The best order of 5 unequal parallel dipoles in a quartic well

5 classical particles move on the x axis: 1 of kind A (moment q = 1, trap energy 0.25x⁴), 1 of kind B (moment q = 3, trap energy 0.75x⁴), 2 of kind C (moment q = 4, trap energy x⁴) and 1 of kind D (moment q = 9, trap energy 2.25x⁴). A pair at distance r adds qq′/r³. Find the order in the ground state, and enclose its energy E₀.

Bounds, including the cost of other orders, are rounded outwards (lower ones down, upper ones up), and the closest rival's energy down and its slack up. Percentages come from the printed bounds.

In a fixed order each pair energy is convex in x′ − x, so it lies above its tangent at trial positions, a constant force 3qq′/r⁴. The particles then decouple. With G the net force on one from the others, minimizing qx⁴/4 − Gx gives E ≥ E_trial − Σ [qx⁴/4 − Gx + ¾(G⁴/q)^(1/3)] for that whole order. Take ACCDB at −2.57, −1.64, −0.52, 0.85, 2.14. For each later particle, a row gives the distance, the pair energy and the force on that particle.
A₁ | 0.93, 4.973, 16.042 | 2.05, 0.464, 0.679 | 3.42, 0.225, 0.197 | 4.71, 0.029, 0.018
C₂ | 1.12, 11.388, 30.505 | 2.49, 2.332, 2.809 | 3.78, 0.222, 0.176
C₃ | 1.37, 14, 30.658 | 2.66, 0.638, 0.719
D₄ | 1.29, 12.578, 29.25
particle | G | qx³ | slack
A₁ | −16.936 | −16.975 | 3.76×10⁻⁵
C₂ | −17.448 | −17.644 | 0.000595
C₃ | −0.193 | −0.562 | 0.0255
D₄ | 4.414 | 5.527 | 0.0333
B₅ | 30.163 | 29.401 | 0.00700
The rows' pair energies sum to 5.691 + 13.942 + 14.638 + 12.578, and the trap adds 35.117. The minimum for ACCDB is therefore in [81.899, 81.967].

trial for ACCDB | lower | upper | gap/E₀
equal spacing 1.2 from −2.7, matched to the equilibrium | 42 | 87 | 55%
equilibrium rounded to 0.1 | 77.6 | 82.5 | 6.0%
equilibrium rounded to 0.01 | 81.899 | 81.967 | 0.083%
equilibrium rounded to 0.001 | 81.96235 | 81.96257 | 0.00027%

The closest rival, ADCCB, taken at −2.49, −1.333, 0.013, 1.124, 2.18, has the unbalanced forces −0.024, −0.014, 0.071, −0.091, 0.052, so it can't go below its energy less its slack, 82.279 − 0.014 = 82.265. Certifying all 30 orders (up to reflection) at their equilibria, in interval arithmetic, took 0.04 s. The table has the lowest 14 and the highest two.
rank | order | spacings | E, at least
1 | ACCDB | 0.93, 1.12, 1.37, 1.30 | 81.96254
2 | ADCCB | 1.16, 1.35, 1.11, 1.06 | 82.279
3 | ACDCB | 0.93, 1.35, 1.36, 1.07 | 82.684
4 | ABDCC | 0.86, 1.27, 1.36, 1.13 | 83.25
5 | ADBCC | 1.15, 1.25, 1.04, 1.11 | 83.26
6 | ACBDC | 0.93, 1.04, 1.27, 1.35 | 83.40
7 | ABCDC | 0.86, 1.05, 1.36, 1.36 | 83.47
8 | ADCBC | 1.15, 1.33, 1.03, 1.04 | 83.69
9 | ACDBC | 0.93, 1.34, 1.27, 1.06 | 83.70
10 | BDACC | 1.28, 1.01, 0.83, 1.11 | 85.69
11 | ACCBD | 0.91, 1.08, 1.03, 1.24 | 85.97
12 | ABCCD | 0.85, 1.02, 1.10, 1.33 | 86.05
13 | BCADC | 1.05, 0.83, 1.01, 1.34 | 86.17
14 | ACBCD | 0.91, 1.01, 1.02, 1.32 | 86.38
29 | CBACD | 1.00, 0.73, 0.79, 1.29 | 92.40
30 | CABCD | 0.79, 0.73, 1.00, 1.29 | 92.44
The first equilibrium's energy is at most 81.96255. So 81.96254 ≤ E₀ ≤ 81.96255, and the ground state is ACCDB. Any inequivalent order costs at least 0.31 more, about 0.38% of E₀.